A biaxial molecular magnet of spin 12 in a tilted field: bounds from sums of squares

A giant spin has the anisotropy D S_z² + E′(S_x² − S_y²), with D = −1 and E′ = 0.2, so that z is its easy axis and x its hard one. The Zeeman field is (60, 0, 12). On the 25 states of S = 12, with [S_x, S_y] = iS_z,
H = 0.2 S_x² − 0.2 S_y² − S_z² − 60 S_x − 12 S_z.
Bound the lowest eigenvalue E.

Bounds are rounded outwards (lower ones down, upper ones up). Gaps and percentages come from the printed numbers, unless stated otherwise.

A coherent state along the unit vector n has ⟨S_x²⟩ = 138 n_x² + 6, so ⟨H⟩ = 27.6 n_x² − 27.6 n_y² − 138 n_z² − 720 n_x − 144 n_z − 6. At n = (√0.889111, 0, 0.333), E ≤ −723.622. At the unrounded minimum the curvatures of ⟨H⟩/S are 39.09 and 54.43, so harmonic fluctuations would lower its −723.6225 by (√54.43 − √39.09)²/4, to −723.9392 (uncertified). With m the projection on the unrounded best n, the states m = 11 and 10 lie 46.8 and 94.7 above m = 12, and |⟨12|H|10⟩| ≈ 5.54. Mixing m ≥ 10 gives E ≤ −723.9458, m ≥ 8 gives E ≤ −723.9498 and m ≥ 4 gives E ≤ −723.9499.

Berezin–Lieb. H is an integral over coherent-state projectors, which resolve the identity, of a function found by S_x → 13 n_x and S_x² → 13·13.5 n_x² − 6.5. So E is at least that function's minimum on the sphere. The function is 35.1 n_x² − 35.1 n_y² − 175.5 n_z² − 780 n_x − 156 n_z + 6.5. Adding 386.1 (n² − 1) and completing squares, E ≥ 6.5 − 386.1 − 390²/421.2 − 78²/210.6 ≥ −769.600.

Real squares. Adding 2.37 times the Casimir S_x² + S_y² + S_z² = 156 gives H + 369.72 = 2.57 S_x² + 2.17 S_y² + 1.37 S_z² − 60 S_x − 12 S_z. Completing each square, E ≥ −369.72 − 30²/2.57 − 6²/1.37 ≥ −746.192. Equality would need the sharp values S_x ≈ 11.7, S_y = 0 and S_z ≈ 4.38, against ΔS_y ΔS_z ≥ |⟨S_x⟩|/2 ≈ 5.85.

Complex squares are positive too, and bring in the commutators:
A = 2.581 S_x + 1.025 iS_y − 29.2175, A†A = 6.661561 S_x² + 1.050625 S_y² − 150.820735 S_x − 2.645525 S_z + 853.66230625,
B = 1.381 S_z − 1.565 iS_y − 5.4875, B†B = 2.449225 S_y² + 1.907161 S_z² − 2.161265 S_x − 15.156475 S_z + 30.11265625.
With 2.381 times the Casimir,
H + 371.436 = 2.581 S_x² + 2.181 S_y² + 1.381 S_z² − 60 S_x − 12 S_z = A†A/2.581 + B†B/1.381 + r S_y² − 29.2175²/2.581 − 5.4875²/1.381,
where r = 2.181 − 1.025²/2.581 − 1.565²/1.381 ≈ 0.00042 > 0. So E ≥ −371.436 − 29.2175²/2.581 − 5.4875²/1.381 ≥ −723.990.

Diagonalization gives E ≤ −723.949949, which is about 0.327 below the best coherent state's −723.6225. Gaps are shares of that 0.327. The ground state's unrounded moments give ⟨A†A/2.581⟩ ≈ 0.029, ⟨B†B/1.381⟩ ≈ 0.0086 and ⟨r S_y²⟩ ≈ 0.0022. The harmonic estimate is too high by 3.3%. The best sums of squares of polynomials of degree d in the spin give these bounds, beside the (uncertified) moments of their dual solutions. Each row has its own certificate, which isn't printed, so d = 1 can beat the rounded squares above.
d | operators | E ≥ | gap | ⟨S_x²⟩ | ⟨S_y²⟩ | ⟨S_z²⟩ | ⟨S_x⟩ | ⟨S_z⟩ | time
1 | 4 | −723.987446 | 11% | 128.83 | 4.99 | 22.17 | 11.32 | 3.97 | 20 ms
2 | 9 | −723.949950 | 0.00031% | 128.83 | 5.09 | 22.08 | 11.32 | 3.97 | 80 ms
exact | – | −723.949950 | – | 128.83 | 5.09 | 22.08 | 11.32 | 3.97 | –

For other spins, with the linear terms multiplied by S/12, the energy, that scale and each method's gap are below. The row S = 12 uses the figures above, and the others unrounded ones.
S | E ≤ | scale | Berezin–Lieb | real squares | d = 1 | d = 2
3 | −46.508 | 0.0706 | 15960% | 7344% | 56% | ≤0.01%
6 | −182.667 | 0.157 | 14483% | 6927% | 24% | ≤0.01%
12 | −723.949 | 0.327 | 13960% | 6802% | 11% | 0.00031%
24 | −2882.377 | 0.668 | 13716% | 6745% | 5.5% | ≤0.01%
48 | −11502.691 | 1.35 | 13615% | 6726% | 2.7% | ≤0.01%